Ground-state phase diagram of the hard-core lattice gas on the centred square lattice

The infinite centred square lattice consists of the integer points (x, y), of type A where x + y is even and B where it is odd, with metric R² = x² + y². Each site has an occupation n = 0 or 1, and H = Σ V nᵢnⱼ − Σ μ nᵢ, counting each pair once, with couplings labelled by symmetry class. No two particles may form a pair of class 1, 2 or 2′.

class | R² | example | pairs per site
1 | 1 | (0,0) to (1,0), A–B | 2
2 | 2 | (0,0) to (1,1), A–A | 1
2′ | 2 | (1,0) to (0,1), B–B | 1
3 | 4 | (0,0) to (2,0), A–A | 1
3′ | 4 | (−1,0) to (1,0), B–B | 1

Bound the ground-state energy per site, E₀, for all real V₃, V₃′, μ_A and μ_B.

With spatial averages θ = ⟨n⟩ and P = ⟨nᵢnⱼ⟩, the energy per site is E = −(1/2)μ_A θ_A − (1/2)μ_B θ_B + V₃P₃ + V₃′P₃′. An inequality that holds in every state of a small cluster can be averaged over all the cluster's symmetry images. That makes it a linear constraint on these moments in any configuration, periodic or not. Below, a, b, c, … are the values on a cluster's sites, in order, and brackets give the classes of their pairs.

On the pair a (−1,0), b (1,0) [types BB; in class 3′], L₁ = ⟨a(1−b)⟩ = θ_B − P₃′ ≥ 0.
On (0,0), (2,0) [types AA; in class 3], L₂ = ⟨b(1−a)⟩ = θ_A − P₃ ≥ 0.
On the centred square a (1,−1), b (0,0), c (1,0), d (2,0), e (1,1) [types AABAA; ab, ac, ad, bc, be, cd, ce, de excluded; ae, bd in class 3], the integer N = a+b+c+d+e has ⟨N⟩ = 4θ_A + θ_B and ⟨N²⟩ = 4θ_A + θ_B + 4P₃, so (N−1)(N−2) ≥ 0 gives L₃ = 1 − 4θ_A − θ_B + 2P₃ ≥ 0.
On the centred square a (0,−1), b (−1,0), c (0,0), d (1,0), e (0,1) [types BBABB; ab, ac, ad, bc, be, cd, ce, de excluded; ae, bd in 3′], N = a+b+c+d+e has ⟨N⟩ = θ_A + 4θ_B and ⟨N²⟩ = θ_A + 4θ_B + 4P₃′, so (N−1)(N−2) ≥ 0 gives L₄ = 1 − θ_A − 4θ_B + 2P₃′ ≥ 0.
On a (0,−1), b (1,−1), c (0,0), d (1,0), e (2,0), f (0,1), g (1,1) [types BAABABA], add these lines, whose means follow the arrows:
  −2(b + c + e + g) → −8θ_A
  a + f − 2d → 0
  2(bg + ce) → 4P₃
  −4af → −4P₃′
  ae + ef − (ag + bf) → 0, in a further class 4, with R² = 5
Over 16 allowed states the least sum is −2, so L₅ = 1 − 4θ_A + 2P₃ − 2P₃′ ≥ 0.
On a (0,0), b (1,0), c (2,0), d (0,1), e (1,1), f (2,1), g (1,2) [types ABABABB], add:
  a + c − 2e → 0
  −2(b + d + f + g) → −8θ_B
  −4ac → −4P₃
  2(bg + df) → 4P₃′
  ag + cg − (af + cd) → 0, in class 4
Over 16 allowed states the least sum is −2, so L₆ = 1 − 4θ_B − 2P₃ + 2P₃′ ≥ 0.
On a (0,−1), b (1,−1), c (−1,0), d (0,0), e (1,0), f (2,0), g (0,1), k (1,1) [types BABABABA], add:
  −2(b + d + f + k) → −8θ_A
  2c − (a + g) − 2e → −2θ_B
  4bk + 2df → 6P₃
  −2ce → −2P₃′
  af + ak + bg + fg − 2(bc + ck) → 0, in class 4
Over 22 allowed states the least sum is −2, so L₇ = 1 − 4θ_A − θ_B + 3P₃ − P₃′ ≥ 0.
On the sites of L₇, add:
  2f − (b + k) − 2d → −2θ_A
  −2(a + c + e + g) → −8θ_B
  −2df → −2P₃
  4ag + 2ce → 6P₃′
  ak + bc + bg + ck − 2(af + fg) → 0, in class 4
Over 22 allowed states the least sum is −2, so L₈ = 1 − θ_A − 4θ_B − P₃ + 3P₃′ ≥ 0.

These, with the obvious P₃ ≥ 0 and P₃′ ≥ 0, enclose a polytope with 7 vertices. As E is linear, its least value at a vertex bounds E₀ from below.

vertex | k with Lₖ = 0 | θ_A | θ_B | P₃ | P₃′ | E
I | 1, 2 | 0 | 0 | 0 | 0 | 0
II | 1, 2, 3, 5, 6, 8 | 1/2 | 0 | 1/2 | 0 | (2V₃ − μ_A)/4
III | 1, 2, 4, 5, 6, 7 | 0 | 1/2 | 0 | 1/2 | (2V₃′ − μ_B)/4
IV | 3, 4, 5, 6, 7, 8 | 1/4 | 1/4 | 1/8 | 1/8 | (V₃ + V₃′ − μ_A − μ_B)/8
V | 1, 3, 5, 7 | 1/4 | 0 | 0 | 0 | −μ_A/8
VI | 2, 4, 6, 8 | 0 | 1/4 | 0 | 0 | −μ_B/8
VII | 3, 4, 7, 8 | 1/5 | 1/5 | 0 | 0 | (−μ_A − μ_B)/10

Periodic structures realize these:
I: the empty lattice.
II: particles only at (0,0), with periods (2,0), (0,2) (4-site √2×√2 cell).
III: particles only at (1,0), with periods (2,0), (0,2) (4-site √2×√2 cell).
IV: particles only where 2x + y ≡ 0 mod 4 (8-site cell).
V: particles only at (0,0), with periods (2,2), (2,−2) (8-site 2×2 cell).
VI: particles only at (1,0), with periods (2,2), (2,−2) (8-site 2×2 cell).
VII: particles only where 2x + y ≡ 0 mod 5 (10-site √5×√5 cell).

As all 7 are realized, the bound is always exact. A realized vertex is a ground state wherever no adjacent vertex (in brackets) is lower, for example:
V: μ_A ≥ 0 (I), 4V₃ ≥ μ_A (II), 4V₃′ + μ_A ≥ 2μ_B (III), V₃ + V₃′ ≥ μ_B (IV), μ_A ≥ 4μ_B (VII).
VI: μ_B ≥ 0 (I), 4V₃ + μ_B ≥ 2μ_A (II), 4V₃′ ≥ μ_B (III), V₃ + V₃′ ≥ μ_A (IV), μ_B ≥ 4μ_A (VII).
VII: 10V₃ + 2μ_B ≥ 3μ_A (II), 10V₃′ + 2μ_A ≥ 3μ_B (III), 5V₃ + 5V₃′ ≥ μ_A + μ_B (IV), 4μ_B ≥ μ_A (V), 4μ_A ≥ μ_B (VI).

The last table starts from the box in which each moment has its own range, and admits the Lₖ by cluster size. It counts the region's vertices and those that a structure realizes. The searches whose results were kept took 0.2 s, with candidate clusters and inequalities already listed.

inequalities | vertices | realized | relative volume
none | 16 | 1 | 853
up to 2 sites | 9 | 1 | 213
up to 5 sites | 9 | 6 | 1.44
up to 7 sites | 9 | 7 | 1.03
up to 8 sites | 7 | 7 | 1.00